Ground-state bootstrap of coupled anharmonic modes

On the whole of ℝ², with ħ = 1, H = ½(p_x² + p_y²) + V and
  V = 0.5x² + 0.25x⁴ + 2y² + y⁴ + 0.25xy − 0.5xy³ + 2y.
Bound the ground energy E₀ on both sides.

Bounds, including derived ones, are rounded outwards (lower ones down, upper ones up). Widths and growth factors come from the printed numbers, and keep two significant digits.

The partial derivatives of V are
  V_x = x³ − 0.5y³ + x + 0.25y
  V_y = −1.5xy² + 4y³ + 0.25x + 4y + 2
Stationarity, ⟨[H, O]⟩ = 0, gives
  O = xp_x: ⟨p_x²⟩ = ⟨x⁴⟩ − 0.5⟨xy³⟩ + ⟨x²⟩ + 0.25⟨xy⟩
  O = yp_y: ⟨p_y²⟩ = −1.5⟨xy³⟩ + 4⟨y⁴⟩ + 0.25⟨xy⟩ + 4⟨y²⟩ + 2⟨y⟩
  O = p_x: ⟨x³⟩ − 0.5⟨y³⟩ + ⟨x⟩ + 0.25⟨y⟩ = 0
  O = p_y: −1.5⟨xy²⟩ + 4⟨y³⟩ + 0.25⟨x⟩ + 4⟨y⟩ + 2 = 0
So E₀ = ⟨ε⟩, with ε = 0.75x⁴ − 1.5xy³ + 3y⁴ + x² + 0.5xy + 4y² + 3y.

Every state has ⟨O†O⟩ ≥ 0, and the ground state also has ⟨O†[H, O]⟩ ≥ 0, as O cannot lower its energy. For O = ∂_x + W, with a polynomial W, these are ⟨P⟩ ≥ 0 and ⟨N⟩ ≥ 0, where
  P = xV_x + W² − W_x, N = ½V_xx − 2WV_x + 0.5|∇W|², and likewise in the other variables.

From below:
  O = ∂_x + 0.01 + 1.2x + 0.08y − 0.01x² − 0.03xy + 0.13y²: P₁ = 1.0001x⁴ + 0.0006x³y − 0.0017x²y² − 0.5078xy³ + 0.0169y⁴ − 0.024x³ − 0.0736x²y + 0.3072xy² + 0.0208y³ + 2.4398x² + 0.4414xy + 0.009y² + 0.044x + 0.0316y − 1.1999
  O = ∂_y + 0.76 + 0.04x + 2.1y + 0.02x² + 0.12xy − 0.48y²: P₂ = 0.0004x⁴ + 0.0048x³y − 0.0048x²y² − 1.6152xy³ + 4.2304y⁴ + 0.0016x³ + 0.0936x²y + 0.4656xy² − 2.016y³ + 0.032x² + 0.6004xy + 7.6804y² − 0.0592x + 6.152y − 1.5224
  ε − 0.5P₁ − 0.5P₂ = 0.24975x⁴ − 0.0027x³y + 0.00325x²y² − 0.4385xy³ + 0.87635y⁴ + 0.0112x³ − 0.01x²y − 0.3864xy² + 0.9976y³ − 0.2359x² − 0.0209xy + 0.1553y² + 0.0076x − 0.0918y + 1.36115
This equals 1.29 + vᵀGv, where the positive pivots of G's Gaussian elimination show that it is a sum of squares:
  v = (y², xy, x², y, x, 1), G = [0.87635, −0.21925, −0.042, 0.4988, −0.0594, −0.0726; −0.21925, 0.08725, −0.00135, −0.1338, 0.0123, 0.0237; −0.042, −0.00135, 0.24975, −0.0173, 0.0056, −0.121; 0.4988, −0.1338, −0.0173, 0.3005, −0.03415, −0.0459; −0.0594, 0.0123, 0.0056, −0.03415, 0.0061, 0.0038; −0.0726, 0.0237, −0.121, −0.0459, 0.0038, 0.07115], pivots ≈ 0.88, 0.032, 0.24, 0.014, 0.0018, 0.0024
Hence E₀ ≥ 1.29.

From above:
  O = ∂_x + 1.6x: N₃ = −3.2x⁴ + 1.6xy³ − 1.7x² − 0.8xy + 1.78
  O = ∂_y + 2.9y: N₄ = 8.7xy³ − 23.2y⁴ − 2.95xy − 17.2y² − 11.6y + 6.205
  −ε − 0.36N₃ − 0.19N₄ + 0.04V_x + 0.17V_y = 0.402x⁴ − 0.729xy³ + 1.408y⁴ + 0.04x³ − 0.255xy² + 0.66y³ − 0.388x² + 0.3485xy − 0.732y² + 0.0825x − 0.106y − 1.47975
This equals −1.79 + vᵀGv:
  v = (y², xy, x², y, x, 1), G = [1.408, −0.3645, −0.089, 0.33, −0.0911, −0.432; −0.3645, 0.178, 0, −0.0364, 0.0597, 0.161; −0.089, 0, 0.402, −0.0597, 0.02, −0.213; 0.33, −0.0364, −0.0597, 0.132, 0.01325, −0.053; −0.0911, 0.0597, 0.02, 0.01325, 0.038, 0.04125; −0.432, 0.161, −0.213, −0.053, 0.04125, 0.31025], pivots ≈ 1.4, 0.084, 0.39, 0.024, 0.0057, 0.014
Hence E₀ ≤ 1.79.

Give weight 1 to x and y and weight 2 to each momentum. Both conditions, for all O up to a total weight, and stationarity, for products of two such O, form a semidefinite program in the moments. Its least and greatest ⟨H⟩ bound E₀, and its duals are checked exactly. The width between the bounds is relative to the zero-point energy, E₀ − min V ≈ 1.91.

constraints | free moments | lower | upper | width | seconds
⟨V⟩ with position moments only | 14 | −0.4585 | none | — | 0.02
weight 2, without ⟨O†[H, O]⟩ ≥ 0 | 11 | 1.30 | none | — | 0.02
weight 2 (8 operators) | 17 | 1.30 | 1.70 | 0.21 | 0.04
weight 3 (16 operators) | 35 | 1.4471 | 1.4564 | 0.0049 | 0.1
weight 4 (30 operators) | 52 | 1.4483231 | 1.448398 | 3.9×10⁻⁵ | 0.5
weight 5 (50 operators) | 85 | 1.44832623 | 1.44832627 | 2.1×10⁻⁸ | 3

Trial states give E₀ ≤ 1.4495 (Hartree product) and E₀ ≤ 1.44832624 (44 oscillator states a variable). The bootstrap's upper bound passes the first at weight 4.

With constraints left out at weight 3, each bound's distance from the opposite end of the best interval, [1.44832623, 1.44832624], grows by the factor in brackets:

restriction | lower | upper
momenta appear in no product | 1.4439 (×3.6) | 1.69 (×30)
⟨O†O⟩ only without momenta | 0.66 (×640) | 1.65 (×25)
⟨O†[H, O]⟩ ≥ 0 only to weight 2, stationarity kept | 1.30 (×120) | 1.70 (×31)
⟨O†O⟩ only to weight 2 | 1.30 (×120) | 1.69 (×30)
no O of weight 3 acts on y | 1.372 (×62) | 1.59 (×18)

The same constraints bound other means. The further columns are uncertified.

mean of | certified at weight 3 | a loose optimum at weight 2, without ⟨O†[H, O]⟩ ≥ 0 | Hartree product state
x | [−0.0133, −0.0066] | −0.013 | −0.0100
y | [−0.3097, −0.3078] | −0.29 | −0.31
x² | [0.3499, 0.3568] | 0.42 | 0.35
y² | [0.2826, 0.2846] | 0.29 | 0.28
xy | [0.0059, 0.0092] | 0.0031 | 0.0031
x⁴ | [0.354, 0.368] | 0.18 | 0.35
p_x² | [0.7081, 0.7162] | 0.59 | 0.71

The covariance of x and y is in [0.0017, 0.0072], so they are correlated. The variance of y is at least 0.186, so the dipole sum rule makes its polarizability at least 4 × 0.186² ≥ 0.138. The harmonic approximation min V + ½Σω, with min V ≈ −0.458 and ω ≈ 1.01, 2.50, gives 1.297, which is provably too low.